A ladder of bounds on the lowest ¹Ag, ³B₃u and ¹B₃u levels of He₂H₂⁴⁺ (square, R = 2.5 bohr)

Two electrons move in the continuum around fixed nuclei: He(1), H(1), He(2) and H(2) go round a square of side R, where R = 2.5. In atomic units Ĥ = h₁ + h₂ + 1/r₁₂, with h = −∇²/2 − 2/r_He(1) − 1/r_H(1) − 2/r_He(2) − 1/r_H(2). Energies omit the nuclear repulsion, 4·2/2.5 + 1/3.536 + 4/3.536 ≈ 4.614. The point group is D2h, with He(1) at (1.77, 0, 0), H(1) at (0, 1.77, 0), He(2) at (−1.77, 0, 0) and H(2) at (0, −1.77, 0). In each of the sectors ¹Ag (totally symmetric), ³B₃u (transforming like x) and ¹B₃u, the levels are E₀ ≤ E₁ ≤ …, with each multiplet counted once. Enclose E₀.

Bounds are rounded outwards (lower ones and ρ down, upper ones up). Percentage gaps come from the printed numbers.

The simplest bound unites the centres. With the hydrogen-like g_A = −∇²/2 − 6/r_A, h = (1/3)g_He(1) + (1/6)g_H(1) + (1/3)g_He(2) + (1/6)g_H(2), so dropping the repulsion and filling each g's shells gives at least −36 for singlets (1s²) and −22.5 for triplets (1s 2s). The states of h below −1.08 are counted by the eigenvalues above 1 of its Birman–Schwinger kernel. Expanding that in 1540 Sturmians, with a bound on the rest, shows that eigenvalue number 18 is at most 0.977, so there are only 17: 5×ag + 3×b₃u + 3×b₂u + 3×b₁u + b₁g + b₂g + b₃g. Gaussian orbitals |i⟩ approximate those, and 2×ag + b₁g + b₂g + 2×b₃u + b₂u more allow for correlation. Bounds on their residuals prove h ≥ Σ eᵢ|i⟩⟨i| − 1.08(1 − P), where P projects on all 24. These are the main ones used below, with their radius about the centre of charge, their mean inverse distance from each kind of centre (which shows where they sit) and their e:

orbital | √⟨r²⟩ | ⟨1/r_He(1)⟩ | ⟨1/r_H(1)⟩ | e
1ag | 1.83 | 1.08 | 0.43 | −3.423
1b₃u | 1.90 | 1.16 | 0.41 | −3.360
2ag | 1.82 | 0.59 | 0.66 | −2.378
3ag | 2.5 | 0.43 | 0.52 | −1.689
2b₃u | 3.3 | 0.44 | 0.32 | −1.454

¹Ag has 7·8/2 (ag⊗ag) + 5·6/2 (b₃u⊗b₃u) + 4·5/2 (b₂u⊗b₂u) + 3·4/2 (b₁u⊗b₁u) + 2·3/2 (b₁g⊗b₁g) + 2·3/2 (b₂g⊗b₂g) + 1·2/2 (b₃g⊗b₃g) = 66 configurations. ³B₃u has 7·5 (ag⊗b₃u) + 4·2 (b₂u⊗b₁g) + 3·2 (b₁u⊗b₂g) = 49 configurations. ¹B₃u has 7·5 (ag⊗b₃u) + 4·2 (b₂u⊗b₁g) + 3·2 (b₁u⊗b₂g) = 49 configurations. Without repulsion a configuration has its bare energy, the sum of its e. A state with an electron outside P is only known to lie above −3.423 − 1.08 = −4.503, a ceiling on every bound from these orbitals. Bazley's projection restores part of the repulsion: by Cauchy–Schwarz, 1/r₁₂ is at least the operator that is (Q r₁₂ Q)⁻¹ on a set Q of configurations and 0 elsewhere, so that replacement lowers every level.

Alone in Q, a configuration is lifted by 1/⟨r₁₂⟩, which is less than its true ⟨1/r₁₂⟩, while the others stay at their bare energies. The lowest few are:

sector | configuration | bare | ⟨r₁₂⟩ | bare + 1/⟨r₁₂⟩ | ⟨1/r₁₂⟩
¹Ag | (1ag)² | −3.423 − 3.423 = −6.846 | 2.264 | −6.40 | 0.738
¹Ag | (1b₃u)² | −3.360 − 3.360 = −6.720 | 2.309 | −6.29 | 0.786
¹Ag | 1ag 2ag | −3.423 − 2.378 = −5.801 | 2.353 | −5.38 | 0.598
¹Ag | 1ag 3ag | −3.423 − 1.689 = −5.112 | 2.868 | −4.76 | 0.462
³B₃u | 1ag 1b₃u | −3.423 − 3.360 = −6.783 | 3.438 | −6.49 | 0.307
³B₃u | 1b₃u 2ag | −3.360 − 2.378 = −5.738 | 2.593 | −5.35 | 0.447
³B₃u | 1b₃u 3ag | −3.360 − 1.689 = −5.049 | 2.973 | −4.71 | 0.408
³B₃u | 1ag 2b₃u | −3.423 − 1.454 = −4.877 | 3.511 | −4.59 | 0.351
¹B₃u | 1ag 1b₃u | −3.423 − 3.360 = −6.783 | 1.140 | −5.91 | 1.21
¹B₃u | 1b₃u 2ag | −3.360 − 2.378 = −5.738 | 2.330 | −5.31 | 0.584
¹B₃u | 1b₃u 3ag | −3.360 − 1.689 = −5.049 | 2.914 | −4.71 | 0.438
¹B₃u | 1ag 2b₃u | −3.423 − 1.454 = −4.877 | 3.483 | −4.59 | 0.408

With Q made of all configurations of the lowest orbitals (36 s in all), each sector's first two levels are bounded as follows:

orbitals | size of Q in ¹Ag | E₀ ≥ | E₁ ≥ | size of Q in ³B₃u | E₀ ≥ | E₁ ≥ | size of Q in ¹B₃u | E₀ ≥ | E₁ ≥
1 | 1 | −6.720 | −6.405 | 0 | −6.783 | −5.738 | 0 | −6.783 | −5.738
2 | 2 | −6.498 | −5.899 | 1 | −6.493 | −5.738 | 1 | −5.907 | −5.738
3 | 4 | −6.496 | −5.889 | 2 | −6.489 | −5.343 | 2 | −5.896 | −5.259
4 | 5 | −6.495 | −5.887 | 2 | −6.489 | −5.343 | 2 | −5.896 | −5.259
6 | 9 | −6.491 | −5.883 | 3 | −6.486 | −5.342 | 3 | −5.896 | −5.257
9 | 15 | −6.491 | −5.877 | 6 | −6.485 | −5.340 | 6 | −5.888 | −5.255
13 | 23 | −6.490 | −5.865 | 15 | −6.484 | −5.326 | 15 | −5.873 | −5.235
17 | 36 | −6.490 | −5.860 | 21 | −6.484 | −5.324 | 21 | −5.869 | −5.229
20 | 46 | −6.489 | −5.853 | 30 | −6.483 | −5.323 | 30 | −5.864 | −5.227
24 | 66 | −6.487 | −5.822 | 49 | −6.481 | −5.316 | 49 | −5.830 | −5.206

For a normalized ψ of K symmetrized correlated Gaussians, λ = ⟨Ĥ⟩ is an upper bound and r = (Ĥ − λ)ψ is the residual. If λ < ρ ≤ E₁, then (Ĥ − E₀)(Ĥ − ρ) ≥ 0, which gives Temple's E₀ ≥ λ − ‖r‖²/(ρ − λ). Even with half its kinetic energy, h is certified to stay above −6.7. So with T the electrons' kinetic energy and any s > 0, Ĥ + c ≥ (T + s)/2 for c = 13.4 + s/2. Dividing the product by Ĥ + c discounts the residual's short wavelengths, and gives the weighted bound E₀ ≥ λ − μ(ρ + c)/(ρ − λ) for a certified μ ≥ 2⟨r|(T + s)⁻¹|r⟩. Both norms are rounded up far enough to cover the rounding of λ.

¹Ag has ρ = −5.822, s = 2 and c = 14.4:

K | λ | ‖r‖² | μ | Temple's bound | weighted bound | seconds
2 | −6.386 | 8.52 | 0.202 | −21.5 | −9.459 | 0.2
4 | −6.456 | 5.76 | 0.0546 | −15.55 | −7.195 | 0.4
8 | −6.4791 | 2.78 | 0.00876 | −10.71 | −6.5935 | 0.8
16 | −6.4828 | 1.56 | 0.00238 | −8.85 | −6.5137 | 1.8
32 | −6.48377 | 0.651 | 0.000292 | −7.468 | −6.48756 | 4.0
64 | −6.483878 | 0.253 | 2.88×10⁻⁵ | −6.867 | −6.484252 | 12
128 | −6.4838879 | 0.0954 | 2.63×10⁻⁶ | −6.629 | −6.4839220 | 38

In the last row ρ − λ = 0.6618879, so the weighted bound subtracts 2.63×10⁻⁶·8.578/0.6618879 ≤ 0.0000341.

³B₃u has ρ = −5.316, s = 5 and c = 15.9:

K | λ | ‖r‖² | μ | Temple's bound | weighted bound | seconds
2 | −6.385 | 8.52 | 0.172 | −14.36 | −8.088 | 0.1
4 | −6.454 | 5.74 | 0.0453 | −11.50 | −6.876 | 0.3
8 | −6.4752 | 2.69 | 0.00593 | −8.80 | −6.5294 | 0.7
16 | −6.4778 | 1.18 | 0.00116 | −7.50 | −6.4884 | 1.5
32 | −6.47834 | 0.488 | 0.000134 | −6.899 | −6.47957 | 3.9
64 | −6.4784015 | 0.205 | 1.09×10⁻⁵ | −6.655 | −6.4785008 | 11
128 | −6.4784055 | 0.0826 | 1.32×10⁻⁶ | −6.5495 | −6.4784176 | 37

In the last row ρ − λ = 1.1624055, so the weighted bound subtracts 1.32×10⁻⁶·10.584/1.1624055 ≤ 0.0000121.

¹B₃u has ρ = −5.206, s = 5 and c = 15.9:

K | λ | ‖r‖² | μ | Temple's bound | weighted bound | seconds
4 | −5.711 | 4.53 | 0.0731 | −14.69 | −7.259 | 0.2
8 | −5.743 | 2.95 | 0.0254 | −11.24 | −6.249 | 0.4
16 | −5.755 | 1.61 | 0.00592 | −8.69 | −5.871 | 0.8
32 | −5.7582 | 0.850 | 0.000930 | −7.30 | −5.7763 | 3.0
64 | −5.75868 | 0.273 | 0.000102 | −6.253 | −5.76066 | 9.5
128 | −5.758726 | 0.143 | 1.11×10⁻⁵ | −6.018 | −5.758941 | 31
256 | −5.7587308 | 0.0608 | 1.42×10⁻⁶ | −5.869 | −5.7587583 | 130

In the last row ρ − λ = 0.5527308, so the weighted bound subtracts 1.42×10⁻⁶·10.694/0.5527308 ≤ 0.0000275.

Here are the lower bounds together. In brackets is each one's gap to the best upper bound, relative to the ionization energy (the ion's ground energy, from a separate trial function, less this level's upper bound: −3.422 + 6.483 = 3.061 for ¹Ag, −3.422 + 6.478 = 3.056 for ³B₃u, −3.422 + 5.758 = 2.336 for ¹B₃u).

method | ¹Ag | ³B₃u | ¹B₃u
united centres | −36 (964%) | −22.5 (524%) | −36 (1295%)
bare | −6.846 (12%) | −6.783 (10%) | −6.783 (44%)
Bazley, one configuration | −6.720 (7.7%) | −6.493 (0.48%) | −5.907 (6.3%)
Bazley, 24 orbitals | −6.487 (0.10%) | −6.481 (0.085%) | −5.830 (3.1%)
Temple | −6.629 (4.7%) | −6.5495 (2.3%) | −5.869 (4.7%)
weighted | −6.4839220 (0.0011%) | −6.4784176 (0.00040%) | −5.7587583 (0.0012%)
E₀ ∈ | [−6.4839220, −6.4838879] | [−6.4784176, −6.4784055] | [−5.7587583, −5.7587308]

³B₃u − ¹Ag is in [0.0054703, 0.0055165], and the first row whose bound on ³B₃u proves that order is "Bazley, 24 orbitals". ¹B₃u − ¹Ag is in [0.7251296, 0.7251912], and the first row whose bound on ¹B₃u proves that order is "Bazley, one configuration". Adding at least 4.614 for the centres puts ¹Ag above −1.870, at least 2.130 above separated ground-state He⁺ + He⁺ + H⁺ + H⁺ (−2 − 2 = −4). Adding at least 4.614 for the centres puts ³B₃u above −1.865, at least 2.135 above separated ground-state He⁺ + He⁺ + H⁺ + H⁺. The lowest triplet is ³B₃u, as the same methods give ³Ag ≥ −5.372, ³B₂u ≥ −5.337, ³B₁g ≥ −5.271 and at least −4.942 in every other sector. The last trial functions have these means, which are not bounds (Σ runs over the electrons, and equivalent centres are averaged):

state | kinetic energy | r₁₂ | 1/r₁₂ | Σ1/r_He(1) | Σ1/r_H(1)
¹Ag | 3.859 | 3.47 | 0.305 | 2.247 | 0.830
³B₃u | 3.918 | 3.50 | 0.299 | 2.261 | 0.826
¹B₃u | 2.769 | 1.64 | 0.828 | 1.885 | 0.908